Grand potential of free fermions on a two-dimensional net with coordination 3, 4, 5 and 6 at T = 1/2

The infinite net has sites A, B, C and D in each cell (r₁,r₂). The bonds are A–A(0,1), A–B(1,0), A–D, A–D(0,−1), B–B(0,1), B–C, B–C(0,−1), B–C(0,1), C–D and their translates, where a bare letter means cell 0. Spinless fermions hop with the one-particle matrix h, whose elements are −1 on every bond, at zero chemical potential. With Boltzmann's constant 1, bound W = −T ln 2 − Ω, where Ω is the grand potential per site.

Bounds are rounded outwards (lower ones down, upper ones up), and the gaps between them come from the printed numbers.

Over h's eigenvalues ε, Ω = ⟨ε⟩/2 − T⟨ln 2cosh(ε/2T)⟩. So W is the mean of g(x) = (1/2) ln cosh(√x) over the spectrum of x = h². As a sum of T ln(1 + x/ν²) over Matsubara frequencies ν, g has derivatives of alternating sign. The absolute entries of h map the site weights (3, 4, 3, 2) to (14, 20, 14, 9), at most 5 times as much, so x ≤ 25.

Summing the squares in a row of hᵏ gives the diagonal of h²ᵏ.
At A, h²: 5×1² = 5; h⁴: 5² + 2×2² + 13×1² = 46; h⁶: 12² + 2×10² + 2×7² + 4×4² + 2×3² + 10×2² + 13×1² = 577; h⁸: 46² + 2×34² + 2×20² + 19² + 5×18² + 2×15² + 2×13² + 2×12² + 2×9² + 4×7² + 2×6² + 2×5² + 5×4² + 4×3² + 12×2² + 8×1² = 8937.
At B, h²: 6×1² = 6; h⁴: 6² + 7×2² + 9×1² = 73; h⁶: 2×14² + 12² + 3×11² + 8² + 6×4² + 4×3² + 9×2² + 8×1² = 1139; h⁸: 73² + 2×41² + 3×38² + 2×34² + 2×27² + 2×22² + 18² + 2×16² + 15² + 2×14² + 2×10² + 2×9² + 6×7² + 2×6² + 4×5² + 4×4² + 2×3² + 12×2² + 4×1² = 20176.
At C, h²: 4×1² = 4; h⁴: 4² + 3×2² + 11×1² = 39; h⁶: 3×11² + 6² + 6×4² + 2×3² + 10×2² + 12×1² = 565; h⁸: 39² + 38² + 2×29² + 2×27² + 2×22² + 2×20² + 19² + 2×18² + 2×12² + 4×7² + 7×6² + 2×5² + 4×4² + 4×3² + 14×2² + 6×1² = 9830.
At D, h²: 3×1² = 3; h⁴: 3² + 11×1² = 20; h⁶: 2×7² + 6² + 2×3² + 12×2² + 15×1² = 215; h⁸: 20² + 2×16² + 3×15² + 2×14² + 2×13² + 2×12² + 2×7² + 5×6² + 2×5² + 7×4² + 4×3² + 12×2² + 10×1² = 3139.

For k = 0, 1, …, the moments mₖ = ⟨xᵏ⟩ begin 1, 9/2, 89/2, 624, 21041/2, 390549/2, 3813001, 76615204. The means of (25 − x)xᵏ begin 41/2, 68, 977/2, 10159/2, 67738, 2137723/2.

A Gauss, Radau or Lobatto rule replaces the spectrum by a few weighted nodes with the same moments up to order K, fixing none, one or both ends of x's range as nodes. The others are the roots of a polynomial that is orthogonal under the weight which vanishes at those ends. The rule integrates a Hermite interpolant of g, whose remainder has one sign, so rules with a node at 0 give lower bounds and the others upper bounds.
K = 1: Lobatto gives (41/50) g(0) + (9/50) g(25), so W ≥ 0.387.
   Gauss gives g(9/2), so W ≤ 0.722.
K = 2: Radau gives (97/178) g(0) + (81/178) g(89/9), so W ≥ 0.558.
   Radau gives 0.94544 g(136/41) + (97/1778) g(25) ≈ 0.546 + 0.117, so W ≤ 0.663.
K = 3: Lobatto gives 0.4414 g(0) + 0.5313 g(977/136) + 0.02733 g(25) ≈ 0 + 0.52912 + 0.05885, so W ≥ 0.587.
   Gauss, from the roots of 97x² − 1695x + 3311, gives 0.8261 g(2.241) + 0.1739 g(15.23) ≈ 0.3522 + 0.2791, so W ≤ 0.632.
K = 4: Radau, from the roots of 3311x² − 78297x + 315145, gives 0.3495 g(0) + 0.5641 g(5.144) + 0.08638 g(18.50) ≈ 0 + 0.447 + 0.156, so W ≥ 0.603.
   Radau, from the roots of 7187x² − 94549x + 142365, gives 0.73716 g(1.7344) + 0.2467 g(11.42) + 0.01617 g(25) ≈ 0.2555 + 0.3315 + 0.0348, so W ≤ 0.622.
K = 5: Lobatto, from the roots of 47455x² − 944377x + 3239419, gives 0.3133 g(0) + 0.56171 g(4.4055) + 0.115675 g(15.4950) + 0.009320 g(25) ≈ 0 + 0.39901 + 0.18760 + 0.02007, so W ≥ 0.6066.
   Gauss, from the roots of 36716x³ − 1058481x² + 6818935x − 6493587, gives 0.5984 g(1.149) + 0.343146 g(7.70574) + 0.058488 g(19.974) ≈ 0.14649 + 0.35801 + 0.11043, so W ≤ 0.6150.

Gaps are relative to the last row's midpoint, W ≈ 0.612, and some odd K are skipped.
K | W ≥ | W ≤ | gap/W
6 | 0.6101 | 0.6137 | 0.59%
7 | 0.6110 | 0.6128 | 0.29%
8 | 0.61167 | 0.61246 | 0.13%
10 | 0.61196 | 0.61215 | 0.031%
12 | 0.612020 | 0.612063 | 0.0070%
14 | 0.6120337 | 0.6120436 | 0.0016%
16 | 0.6120374 | 0.6120399 | 0.00041%
18 | 0.61203838 | 0.61203897 | 9.6×10⁻⁵%
These rules and 20 exact moments took 0.2 s. The high-temperature series begins 9/8 − 89/48 + 104/15 − 357697/10080 ≈ −29.28, with growing terms. Over a range of T, K = 8 gives:
T | W ≥ | W ≤
2 | 0.257463 | 0.257464
1 | 0.431977 | 0.431984
1/2 | 0.61167 | 0.61246
1/4 | 0.7401 | 0.7485
1/8 | 0.810 | 0.832

Now reverse the hopping's sign on the bond A–D and its translates.
At A, h²: 5×1² = 5; h⁴: 5² + 2×2² + 13×1² = 46; h⁶: 12² + 2×10² + 2×7² + 4×4² + 8×2² + 15×1² = 553.
At B, h²: 6×1² = 6; h⁴: 6² + 7×2² + 9×1² = 73; h⁶: 2×14² + 12² + 3×11² + 8² + 6×4² + 2×3² + 7×2² + 10×1² = 1115.
At C, h²: 4×1² = 4; h⁴: 4² + 3×2² + 11×1² = 39; h⁶: 3×11² + 6² + 6×4² + 8×2² + 14×1² = 541.
At D, h²: 3×1² = 3; h⁴: 3² + 11×1² = 20; h⁶: 2×7² + 6² + 10×2² + 17×1² = 191.
The moments become 1, 9/2, 89/2, 600, 18769/2, 316229/2, …, first differing at m₃. With the same K for both models, it takes K = 6 to prove that this raises Ω, by W ≤ 0.6098 against the old bound, W ≥ 0.6101.